Sturmian bounds for He₂H₆⁹⁺ as an eclipsed trigonal dumbbell

Nucleus 1 (charge 2) is at (0,0,0.5); nucleus 2 (charge 2) is at (0,0,−0.5); nuclei 3–5 (charge 1) are at height z = 1, 0.6 from the z axis, at azimuths 0°, 120° and 240°; nuclei 6–8 (charge 1) are at height z = −1, 0.6 from the z axis, at azimuths 0°, 120° and 240°. They are held fixed. An electron in ℝ³, at distances r₁, …, r₈ from them, has H = −½Δ − 2/r₁ − 2/r₂ − 1/r₃ − … − 1/r₈ in atomic units. We enclose its ground energy E.

Bounds are rounded outwards (lower ones down, upper ones up), and the ratios Mv/v up for E's lower bound and down for its upper one. Gaps and percentages of −E come from the printed bounds.

The point group D₃h makes the sites within {1,2} and {3–8} equivalent. The table gives the distances Rᵢⱼ, the potential of the other charges Zⱼ, and ⟨H⟩ (rounded up) in each nucleus's own 1s orbital. Distances, overlaps and matrices are shown rounded, but used unrounded.
site | to 1 | to 2 | to 3 | to 4 | to 5 | to 6 | to 7 | to 8 | Σ Zⱼ/Rᵢⱼ | 1s energy
1 | 0 | 1 | 0.781 | 0.781 | 0.781 | 1.62 | 1.62 | 1.62 | 7.70 | −9.14
3 | 0.781 | 1.62 | 0 | 1.04 | 1.04 | 2 | 2.25 | 2.25 | 7.11 | −5.97
Site 1 gives E ≤ −9.14, and merging all 10 units of charge gives E ≥ −50.

In the inner product of −½Δ + k²/2, k/rᵢ = Σₙ Pᵢₙ/n, where Pᵢₙ projects on the n² Sturmians of shell n about site i (hydrogen orbitals, all with exponent k). So H ≥ −k²/2 exactly when K = Σ ZᵢPᵢₙ/n is at most k (Birman–Schwinger). Past shell N, replacing 1/n by 1/(N+1) raises K and gives a lower bound on E, while replacing it by 0 gives an upper bound. As Σₙ Pᵢₙ = 1, either leaves a finite matrix.

For N = 1, K ≤ 5 + ½Σ ZᵢPᵢ₁, and that sum's nonzero eigenvalues are those of Mᵢⱼ = S(Rᵢⱼ)Zⱼ, with the overlap S(R) = (1+kR)e^(−kR). For a positive v, the top one lies between the least and greatest (Mv)ᵢ/vᵢ (Collatz–Wielandt). At k = 6.1, S(0.781) = 0.049, S(1) = 0.016, S(1.04) = 0.013, S(1.62) = 0.00057 and the rest are under 0.0005. Here are M, with its columns summed over equivalent sites, and a v:
M | 1,2 | 3–8 | v | Mv/v
1 | 2.032 | 0.149 | 1 | 2.182
3 | 0.099 | 1.026 | 1 | 1.126
So K ≤ 5 + 2.182/2 ≤ 6.1, and E ≥ −18.605.
For the upper bound, K ≥ Σ ZᵢPᵢ₁. At k = 2.9, S(0.781) = 0.339, S(1) = 0.215, S(1.04) = 0.197, S(1.62) = 0.052, S(2) = 0.021 and S(2.25) = 0.011. Here are M, with its columns summed over equivalent sites, and a v:
M | 1,2 | 3–8 | v | Mv/v
1 | 2.429 | 1.174 | 2 | 3.016
3 | 0.783 | 1.437 | 1 | 3.002
So K reaches 3.002 ≥ 2.9, and E ≤ −4.205.

More shells, with k tuned, give these bounds in interval arithmetic. Only functions invariant under D₃h are needed, as the ground state is positive.
N | functions | tail 10/(N+1) | lower | upper | gap/(−E) | time
1 | 2 | 5 | −18.2 | −4.3 | 142% | 20 ms
2 | 7 | 10/3 | −11.9 | −6.4 | 56% | 10 ms
3 | 16 | 5/2 | −10.5 | −8.1 | 24% | 10 ms
4 | 31 | 2 | −10.05 | −9.14 | 9.3% | 10 ms
6 | 83 | 10/7 | −9.88 | −9.69 | 1.9% | 20 ms
8 | 174 | 10/9 | −9.841 | −9.776 | 0.66% | 50 ms
12 | 514 | 10/13 | −9.826 | −9.806 | 0.20% | 0.5 s
16 | 1137 | 10/17 | −9.8221 | −9.8131 | 0.092% | 2.3 s
19 | 1841 | 1/2 | −9.8209 | −9.8151 | 0.059% | 6.5 s
From N = 12 to 19 the gap falls like N^−2.7. The upper bound passes site 1's −9.14 by N = 6. An uncertified Ritz calculation in 398 Gaussians gives −9.8185.

A cut only misprices the weight beyond it. Here, uncertified, are the N = 19 trial state's weights ⟨Pᵢₙ⟩ in percent, the Gaussians' ⟨1/rᵢ⟩ = −∂E/∂Zᵢ, and the same derivative of the N = 2 lower bound.
site | n=1 | 2 | 3 | 4 | 5 | n>5 | ⟨1/rᵢ⟩ | at N=2
1 | 39.2 | 26.4 | 17.7 | 11.4 | 2.8 | 2.5 | 1.76 | 2.71
3 | 4.0 | 16.9 | 29.8 | 22.8 | 12.4 | 14.1 | 0.919 | 1.49
So ⟨−½Δ⟩ ≈ −9.819 + 4×1.76 + 6×0.919 ≈ 2.7. Cutting only some sites from 12 shells to 2 drops the lower bound from −9.826 to −11.26 for {3–8} (15% of −E) and −10.08 for {1,2} (2.6%).